Band minimum with Rashba spin–orbit coupling, in a rectangular lattice with plane group pm

A spin-½ particle in the infinite plane has H = p² + 0.3 p₁σy − 0.3 p₂σx + V, where p₁ and p₂ are the components of −i∇ along ∇x and across it (on the side of ∇y), and

V = 0.4 C₁ − 0.4 C₂ + 0.5 C₃ − 0.3 C₄
C₁ = cos x
C₂ = cos y
C₃ = sin y
C₄ = cos x cos y

The coordinates are the phases bᵢ·r of the cell's reciprocal basis, so ∇² = ∂x² + 1.5∂y², with energies in units of ħ²b₁²/2m. Reciprocal vectors G = (h, j) have integer entries, and |G|² = h² + 1.5j². Bound its least energy E₁ over all Bloch vectors.

Bounds are rounded outwards (lower ones down, upper ones up), and squared distances are rounded up. Percentages come from the printed numbers.

Term by term V ≥ −(0.4×1 + 0.4×1 + 0.5×1 + 0.3×1) = −1.6, and subdividing the cell proves V ≥ v = −0.91. First bound E₀, the least energy of p² + V, whose eigenfunction is positive and so fully symmetric.

function | t = p² | mean square
f₁ = 1 | 0 | 1
f₂ = cos x | 1 | 1/2
f₃ = cos y | 1.5 | 1/2
f₄ = sin y | 1.5 | 1/2
f₅ = cos x cos y | 2.5 | 1/4
f₆ = cos x sin y | 2.5 | 1/4
f₇ = cos 2y | 6 | 1/2
f₈ = sin 2y | 6 | 1/2
f₉ = cos x sin 2y | 7 | 1/4

C₁f₁ = f₂
C₂f₁ = f₃
C₃f₁ = f₄
C₄f₁ = f₅
Vf₁ = 0.4 f₂ − 0.4 f₃ + 0.5 f₄ − 0.3 f₅
C₁f₄ = f₆
C₂f₄ = (1/2) f₈
C₃f₄ = (1/2) f₁ − (1/2) f₇
C₄f₄ = (1/2) f₉
Vf₄ = 0.25 f₁ + 0.4 f₆ − 0.25 f₇ − 0.2 f₈ − 0.15 f₉

Orthogonal to f₁ and f₄, p² + V ≥ t + v ≥ 1 − 0.91 = 0.09. So E = −0.35 is a lower bound if the Schur complement of p² + V − E on f₁ and f₄ is nonnegative. Each other function lowers that by at most the product of its couplings over t + v − E, which leaves [[a, b], [b, c]], with
a = 0.35 − 0.08/0.44 − 0.08/0.94 − 0.0225/1.94 ≥ 0.0714
c = 0.925 − 0.04/1.94 − 0.05125/5.44 − 0.005625/6.44 ≥ 0.894
b = 0.25
As a > 0 and ac ≥ b², E₀ ≥ −0.35. From above, f₁ + u f₄ has energy (0.5 u + 0.75 u²)/(1 + 0.5 u²), and u = −0.32 gives E₀ ≤ −0.079. More functions give −0.18794 ≤ E₀ ≤ −0.18793.

Without V the least energy is min [p² − 0.3 |p|] = −0.0225, so E₁ ≥ −0.9325. Multiplying the minimizing spinor plane wave by that eigenfunction gives E₁ ≤ E₀ − 0.0225 ≤ −0.2104. Completing squares, H = (p₁ + 0.15σy)² + (p₂ − 0.15σx)² − 0.045 + V. A gauge field, even a matrix one, can't bring the kinetic energy below that of the spinor's modulus, so this diamagnetic inequality gives E₁ ≥ E₀ − 0.045 ≥ −0.2330. Or give a share s of p² to the spin terms and the rest to V, and add the two parts' least energies. These rows include the best of s = 0.1, 0.2, …, 0.9:

s | spin part ≥ | lattice part ≥ | E₁ ≥
0.1 | −0.2250 | −0.2043 | −0.4293
0.3 | −0.0750 | −0.2465 | −0.3215
0.5 | −0.0450 | −0.3092 | −0.3542

V's symmetries, with the spin turned to match, and time reversal leave 1/4 of the zone, a quadrilateral with corners Γ = (0, 0), X = (1/2, 0), Y = (0, 1/2) and S = (1/2, 1/2). Keep 82 spinor waves, and use H ≥ p² − 0.3 |p| − 0.91 on the rest, with |p| ≥ |G| − max |k|, in a Schur complement at energy 0.7, to get a lower matrix. Cut the domain into cells, and let μ be the lower matrix's least eigenvalue at k, which is at most the lowest band there. For any point c, μ − |k − c|² is concave in k, so its least value at the corners bounds the whole cell. With rounded entries, eight triangles give E₁ ≥ −0.2236:

corners | μ there | c | squared distance to c | least difference
Γ, (0, 1/4), (1/8, 1/8) | −0.1982, −0.1963, −0.2143 | (0.04, 0.12) | 0.0232, 0.0270, 0.0073 | −0.2233
Γ, (1/4, 0), (1/8, 1/8) | −0.1982, −0.2077, −0.2143 | (0.14, 0.05) | 0.0234, 0.0159, 0.0087 | −0.2236
(0, 1/4), Y, (1/4, 1/4) | −0.1963, −0.0834, −0.1741 | (0.08, 0.25) | 0.0064, 0.1002, 0.0289 | −0.2030
(1/8, 1/8), (0, 1/4), (1/4, 1/4) | −0.2143, −0.1963, −0.1741 | (0.09, 0.16) | 0.0031, 0.0203, 0.0378 | −0.2174
(1/8, 1/8), (1/4, 0), (1/4, 1/4) | −0.2143, −0.2077, −0.1741 | (0.19, 0.08) | 0.0073, 0.0132, 0.0470 | −0.2216
(1/4, 0), X, (1/4, 1/4) | −0.2077, −0.1293, −0.1741 | (0.25, 0.08) | 0.0096, 0.0721, 0.0434 | −0.2175
(1/4, 1/4), Y, S | −0.1741, −0.0834, −0.0030 | (0.2, 0.3) | 0.0063, 0.1000, 0.1500 | −0.1834
(1/4, 1/4), X, S | −0.1741, −0.1293, −0.0030 | (0.35, 0.17) | 0.0196, 0.0659, 0.1859 | −0.1952

Ritz's value at about (0.136, 0.056), found by the bisection below, gives E₁ ≤ −0.215922. The slack is the distance to the best upper bound, as a share of E₀ − E₁ ≈ 0.0280. Now bisect the worst cell repeatedly, each half keeping its parent's bound if that is better. Here the corner values and distances aren't rounded.

method | E₁ ≥ | slack | time
diamagnetic | −0.2330 | 61% | –
sharing, s = 0.3 | −0.3215 | 377% | –
two triangles | −0.2723 | 201% | 16 ms
eight triangles | −0.2229 | 25% | 91 ms
30 triangles | −0.2170 | 3.9% | 0.3 s
120 triangles | −0.215937 | 0.054% | 1.2 s
500 triangles | −0.215923 | 0.0036% | 4.7 s

So −0.215923 ≤ E₁ ≤ −0.215922. At Γ the band is at least −0.1982, so the minimum isn't there. The spin terms gain between 1.24 and 1.25 times what they do without V. At other couplings:

spin–orbit terms times | E₀ − E₁ | without V | a near-best k
0.5 | [0.0069, 0.0070] | 0.0056 | (0.07, 0)
1 | [0.0279, 0.0280] | 0.0225 | (0.14, 0.06)
1.5 | [0.0640, 0.0641] | 0.0506 | (0.19, 0.12)